The mixture A₃B₃ in a one-dimensional trap, with Gaussian forces

Three bosons A of mass 1 and three bosons B of mass 1 move in ℝ, each with p²/2m + ½mx² (ħ = ω = 1). A pair at distance r has V = 0 for AA, V = exp(−r²) for AB and V = exp(−r²) for BB. E is the ground-state energy.

Bounds, including those on the pairs' levels, are rounded outwards (lower ones down, upper ones up). The gap and its percentage come from the printed numbers.

The total mass is 3 + 3 = 6. Post's identity makes H − 1/2 a sum of pair terms ½wp² + ½kr² + V, with k = mm′/6 and w = (m + m′)²/(6mm′). Bazley's projection certifies their levels.
pair | number | k | w | √(wk) | first order | level ≥
AA | 3 | 1/6 | 2/3 | 0.3333 | 0.1667 + 0 | 0.1666
AB | 9 | 1/6 | 2/3 | 0.3333 | 0.1667 + 0.5774 | 0.5748
BB | 3 | 1/6 | 2/3 | 0.3333 | 0.1667 + 0.5774 | 0.5748
So E ≥ 0.5 + 3 × 0.1666 + 9 × 0.5748 + 3 × 0.5748 = 7.8974.

The internal kinetic energy of A₃ and B₃ can be reshared, since any normalized mix of pᵢ − P/N, pⱼ − P′/N′ and two species' relative momentum is conjugate to r, with P and P′ their total momenta. A share s from N bosons of total mass M gives like pairs w = 4s/M, and n unlike pairs √w = Σ√(s(N − 1)²/Mn) + √((M + M′)²/6MM′n). A gives 0.49 (was 1/2) to AA and 0.51 (was 1/2) to AB; B gives 0.5 (was 1/2) to AB and 0.5 (was 1/2) to BB (80 ms to optimize).
pair | w, rounded down | √(wk) | first order | level ≥
AA | 0.49 × 4/3 ≥ 0.65333 | 0.32998 | 0.1650 + 0 | 0.1649
AB | [√(0.51 × 4/27) + √(0.5 × 4/27) + √(2/27)]² ≥ 0.67109 | 0.3344 | 0.1672 + 0.5767 | 0.5754
BB | 0.5 × 4/3 ≥ 0.66666 | 0.3333 | 0.1667 + 0.5774 | 0.5748
Now E ≥ 0.5 + 3 × 0.1649 + 9 × 0.5754 + 3 × 0.5748 = 7.8977.

From above take exp(−½Σar²), with a = 0.19 for AA, 0.054 for AB and 0.077 for BB. A pair has ⟨r²⟩ = (1/2)R and ⟨exp(−r²)⟩ = (1 + R)^(−1/2), where R is its resistance in a network of conductances a. Modes within A have stiffness 3 × 0.19 + 3 × 0.054 = 0.732 and within B have stiffness 3 × 0.054 + 3 × 0.077 = 0.393. Energies are rounded up.
pair | R | (1/4)a(1/m + 1/m′) | (1/4)kR | ⟨V⟩ | all such pairs
AA | 2/0.732 ≈ 2.732 | 0.0950 | 0.1139 | 0 | 0.6267
AB | (2/3)/0.732 + (2/3)/0.393 + 1/0.4860 ≈ 4.665 | 0.0270 | 0.1944 | 0.4202 | 5.7744
BB | 2/0.393 ≈ 5.089 | 0.0385 | 0.2121 | 0.4053 | 1.9677
With the centre of mass, E ≤ 8.8688.

So 7.8977 ≤ E ≤ 8.8688. The gap 0.9711 is 19% of the trial state's Σ|⟨V⟩| = 5.00, and resharing gained little. Gaussians of the unrounded widths overshoot the reshared levels by totals of 0.0263 for AA, 0.6765 for AB and 0.2261 for BB, leaving 0.0422 for the trial state's extra kinetic energy and rounding.

Changing only AB gives:
V for AB | A's share to AB | Post | reshared | upper
−exp(−r²) | 0.83 | −1.846 | −1.638 | −0.838
0.5 exp(−r²) | 0.32 | 6.464 | 6.491 | 6.853
2 exp(−r²) | 0.75 | 9.208 | 9.298 | 12.275